Temple's inequality for a linear rotor in an axial field

(a) A linear rotor has H = L² + V with V = −cos²θ, in units of its rotational constant. E₀ is its lowest energy. Enclose E₀ from the mean and variance of H in simple states, with a proved bound on the next level.
(b) As in (a), with V = −2 cos²θ.

Bounds are rounded outwards (lower ones down, upper ones up), and energy variances are rounded up. Gaps and percentages come from the rounded numbers as printed.

(a) The ground state has no node, so work among functions of θ alone. Here ∇²ψ = ψ″ + ψ′ cot θ, with weight sin θ. With c = cos θ ∈ [−1, 1], V = −c².

Let E₁ be the next level in this sector. Without V, level n is n(n + 1). Since
  V + 1 = 1 − c² ≥ 0
min–max gives E₁ ≥ 2 − 1 = 1.

If E₁ ≥ ρ, then (H − E₀)(H − ρ) ≥ 0, so a state of mean energy η < ρ and variance σ² gives Temple's bounds η − σ²/(ρ − η) ≤ E₀ ≤ η. Take ρ = 1.

For ψ = 1 + 3c²/16, Hψ = −3c⁴/16 + c²/8 − 3/8. Averaging over the normalized measure, ⟨cⁿ⁺²⟩/⟨cⁿ⟩ = (n + 1)/(n + 3) and odd moments vanish, so ⟨c²⟩ = 1/3, ⟨c⁴⟩ = 1/5, ⟨c⁶⟩ = 1/7 and ⟨c⁸⟩ = 1/9. Then
  ‖ψ‖² = ⟨9c⁴/256 + 3c²/8 + 1⟩ = 9/1280 + 1/8 + 1 = 1449/1280
  (ψ, Hψ) = ⟨−9c⁶/256 − 21c⁴/128 + 7c²/128 − 3/8⟩ = −9/1792 − 21/640 + 7/384 − 3/8 = −10607/26880
  ‖Hψ‖² = ⟨9c⁸/256 − 3c⁶/64 + 5c⁴/32 − 3c²/32 + 9/64⟩ = 1/256 − 3/448 + 1/32 − 1/32 + 9/64 = 247/1792
so η = (−10607/26880)/(1449/1280) = −10607/30429 and σ² = (247/1792)/(1449/1280) − (10607/30429)² < 0.00025. Thus E₀ ≥ −10607/30429 − 0.00025/(1 + 10607/30429) > −0.348768.

So −0.348768 ≤ E₀ ≤ −0.348581, a gap of 0.029% of the zero-point energy (0.651). Numerically (uncertified) E₀ ≈ −0.3486024. On the same scale the lower bound misses it by 0.025%, and the upper by 0.0033%. Weinstein's η − σ, which is first order in σ, gives only E₀ ≥ −0.364394 for this state.

(b) With c = cos θ ∈ [−1, 1], V = −2c².

Without V, level n is n(n + 1). Since
  V + 2 = 2 − 2c² = 2(1 − c²) ≥ 0
min–max gives E₁ ≥ 2 − 2 = 0.

Take ρ = 0.

For ψ = 1 + 2c²/5, (H + 1)ψ = −4c⁴/5 + 4c²/5 + 1/5. Averaging over the normalized measure, ⟨cⁿ⁺²⟩/⟨cⁿ⟩ = (n + 1)/(n + 3) and odd moments vanish, so ⟨c²⟩ = 1/3, ⟨c⁴⟩ = 1/5, ⟨c⁶⟩ = 1/7 and ⟨c⁸⟩ = 1/9. Then
  ‖ψ‖² = ⟨4c⁴/25 + 4c²/5 + 1⟩ = 4/125 + 4/15 + 1 = 487/375
  (ψ, (H + 1)ψ) = ⟨−8c⁶/25 − 12c⁴/25 + 22c²/25 + 1/5⟩ = −8/175 − 12/125 + 22/75 + 1/5 = 923/2625
  ‖(H + 1)ψ‖² = ⟨16c⁸/25 − 32c⁶/25 + 8c⁴/25 + 8c²/25 + 1/25⟩ = 16/225 − 32/175 + 8/125 + 8/75 + 1/25 = 779/7875
so η = −1 + (923/2625)/(487/375) = −2486/3409 and σ² = (779/7875)/(487/375) − (923/3409)² < 0.00287. Thus E₀ ≥ −2486/3409 − 0.00287/(2486/3409) > −0.73319.

So −0.73319 ≤ E₀ ≤ −0.72924, a gap of 0.31% of the zero-point energy (1.27). Numerically (uncertified) E₀ ≈ −0.729391. On the same scale the lower bound misses it by 0.30%, and the upper by 0.012%. Weinstein's η − σ, which is first order in σ, gives only E₀ ≥ −0.78282 for this state.